Masses 1, 10 and 10 with charges 1, 1 and 1 in a 3D trap, at coupling 0.2

In the 3D continuum (ħ = 1), with no exchange symmetry imposed,
H = p₁²/2 + p₂²/20 + p₃²/20 + r₁²/2 + r₂²/2 + r₃²/2 + 0.2/r₁₂ + 0.2/r₁₃ + 0.2/r₂₃.
Bound the lowest energy E.

Final and intermediate bounds are rounded outwards (lower ones down, upper ones up), with their coefficients rounded in the safe direction. Gaps come from the printed bounds.

1. No repulsion. Dropping the positive repulsion leaves independent oscillators, so E ≥ (3/2)(1 + √10/10 + √10/10) ≥ 2.4486.

2. Tangents. By convexity in r², g/r ≥ 3g/(2d) − gr²/(2d³):
d = 1.5: 0.2/r₁₂ ≥ 0.2 − 0.060r₁₂²/2
d = 1.5: 0.2/r₁₃ ≥ 0.2 − 0.060r₁₃²/2
d = 1.1: 0.2/r₂₃ ≥ 0.27272 − 0.151r₂₃²/2
The potential is then at least 0.67272 + Σ Kᵢⱼrᵢ·rⱼ/2, with K = [0.88, 0.06, 0.06; 0.06, 0.789, 0.151; 0.06, 0.151, 0.789].

3. A sum of squares. For symmetric B and the mass matrix M, Σ ‖(∇ⱼ + (Br)ⱼ)ψ‖²/(2mⱼ) ≥ 0 says that the kinetic energy plus r·BM⁻¹Br/2 is at least (3/2)Σ Bᵢᵢ/mᵢ. B = [0.93, 0.05, 0.05; 0.05, 2.78, 0.27; 0.05, 0.27, 2.78] leaves
K − BM⁻¹B = [0.0146, −0.00175, −0.00175; −0.00175, 0.00637, −0.00162; −0.00175, −0.00162, 0.00637],
which is diagonally dominant, hence nonnegative. Dropping it, E ≥ 0.67272 + (3/2)(0.93 + 2.78/10 + 2.78/10) ≥ 2.9017.

4. A Gaussian trial state. In exp(−r·Cr/20), ⟨pᵢ²⟩ = 0.15Cᵢᵢ, and each Cartesian component has the covariance 5C⁻¹. A component of rᵢⱼ has the variance σ² = 5(C⁻¹ᵢᵢ + C⁻¹ⱼⱼ − 2C⁻¹ᵢⱼ), and ⟨1/rᵢⱼ⟩ = √(2/π)/σ. Take C = [9, 1, 1; 1, 27, 3; 1, 3, 27], whose leading minors are 9, 242, 6432, with C⁻¹ = [720, −24, −24; −24, 242, −26; −24, −26, 242]/6432.
Kinetic energy: 0.075(9 + 27/10 + 27/10) = 1.08
Trap: (15/2)(720 + 242 + 242)/6432 ≤ 1.40392
Repulsion: √(2572.8/π)·(0.2/√1010 + 0.2/√1010 + 0.2/√536) ≤ 0.60741
So E ≤ 1.08 + 1.40392 + 0.60741 ≤ 3.0914.

Result: 2.9017 ≤ E ≤ 3.0914. The gap is 29.5% of the trial energy's rise above step 1, 0.6428.

Second case. With no exchange symmetry imposed,
H = p₁²/2 + p₂²/20 + p₃²/20 + r₁²/2 + r₂²/2 + r₃²/2 + 0.5/r₁₂ + 0.5/r₁₃ + 0.5/r₂₃.

1. No repulsion. Dropping the positive repulsion leaves independent oscillators, so E ≥ (3/2)(1 + √10/10 + √10/10) ≥ 2.448.

2. Tangents. By convexity in r², g/r ≥ 3g/(2d) − gr²/(2d³):
d = 1.6: 0.5/r₁₂ ≥ 0.4687 − 0.123r₁₂²/2
d = 1.6: 0.5/r₁₃ ≥ 0.4687 − 0.123r₁₃²/2
d = 1.3: 0.5/r₂₃ ≥ 0.5769 − 0.228r₂₃²/2
The potential is then at least 1.5143 + Σ Kᵢⱼrᵢ·rⱼ/2, with K = [0.754, 0.123, 0.123; 0.123, 0.649, 0.228; 0.123, 0.228, 0.649].

3. A sum of squares. B = [0.86, 0.11, 0.11; 0.11, 2.47, 0.44; 0.11, 0.44, 2.47] leaves
K − BM⁻¹B = [0.01198, −0.00361, −0.00361; −0.00361, 0.00745, −0.00146; −0.00361, −0.00146, 0.00745],
which is diagonally dominant, hence nonnegative. Dropping it, E ≥ 1.5143 + (3/2)(0.86 + 2.47/10 + 2.47/10) ≥ 3.545.

4. A Gaussian trial state. Take C = [8, 1, 1; 1, 23, 6; 1, 6, 23], whose leading minors are 8, 183, 3910, with C⁻¹ = [493, −17, −17; −17, 183, −47; −17, −47, 183]/3910.
Kinetic energy: 0.075(8 + 23/10 + 23/10) = 0.945
Trap: (15/2)(493 + 183 + 183)/3910 ≤ 1.6477
Repulsion: √(1564/π)·(0.5/√710 + 0.5/√710 + 0.5/√460) ≤ 1.3576
So E ≤ 0.945 + 1.6477 + 1.3576 ≤ 3.951.

Result: 3.545 ≤ E ≤ 3.951. The gap is 27.0% of the trial energy's rise above step 1, 1.503.

Third case. With no exchange symmetry imposed,
H = p₁²/2 + p₂²/20 + p₃²/20 + r₁²/2 + r₂²/2 + r₃²/2 + 1/r₁₂ + 1/r₁₃ + 1/r₂₃.

1. No repulsion. As in the last case.

2. Tangents. By convexity in r², g/r ≥ 3g/(2d) − gr²/(2d³):
d = 1.7: 1/r₁₂ ≥ 0.8823 − 0.204r₁₂²/2
d = 1.7: 1/r₁₃ ≥ 0.8823 − 0.204r₁₃²/2
d = 1.5: 1/r₂₃ ≥ 1 − 0.297r₂₃²/2
The potential is then at least 2.7646 + Σ Kᵢⱼrᵢ·rⱼ/2, with K = [0.592, 0.204, 0.204; 0.204, 0.499, 0.297; 0.204, 0.297, 0.499].

3. A sum of squares. B = [0.76, 0.2, 0.2; 0.2, 2.04, 0.63; 0.2, 0.63, 2.04] leaves
K − BM⁻¹B = [0.0064, −0.0014, −0.0014; −0.0014, 0.00315, −0.00004; −0.0014, −0.00004, 0.00315],
which is diagonally dominant, hence nonnegative. Dropping it, E ≥ 2.7646 + (3/2)(0.76 + 2.04/10 + 2.04/10) ≥ 4.516.

4. A Gaussian trial state. Take C = [7, 2, 2; 2, 19, 7; 2, 7, 19], whose leading minors are 7, 129, 2088, with C⁻¹ = [312, −24, −24; −24, 129, −45; −24, −45, 129]/2088.
Kinetic energy: 0.075(7 + 19/10 + 19/10) = 0.81
Trap: (15/2)(312 + 129 + 129)/2088 ≤ 2.0475
Repulsion: √(835.2/π)·(1/√489 + 1/√489 + 1/√348) ≤ 2.3488
So E ≤ 0.81 + 2.0475 + 2.3488 ≤ 5.207.

Result: 4.516 ≤ E ≤ 5.207. The gap is 25.0% of the trial energy's rise above step 1, 2.759.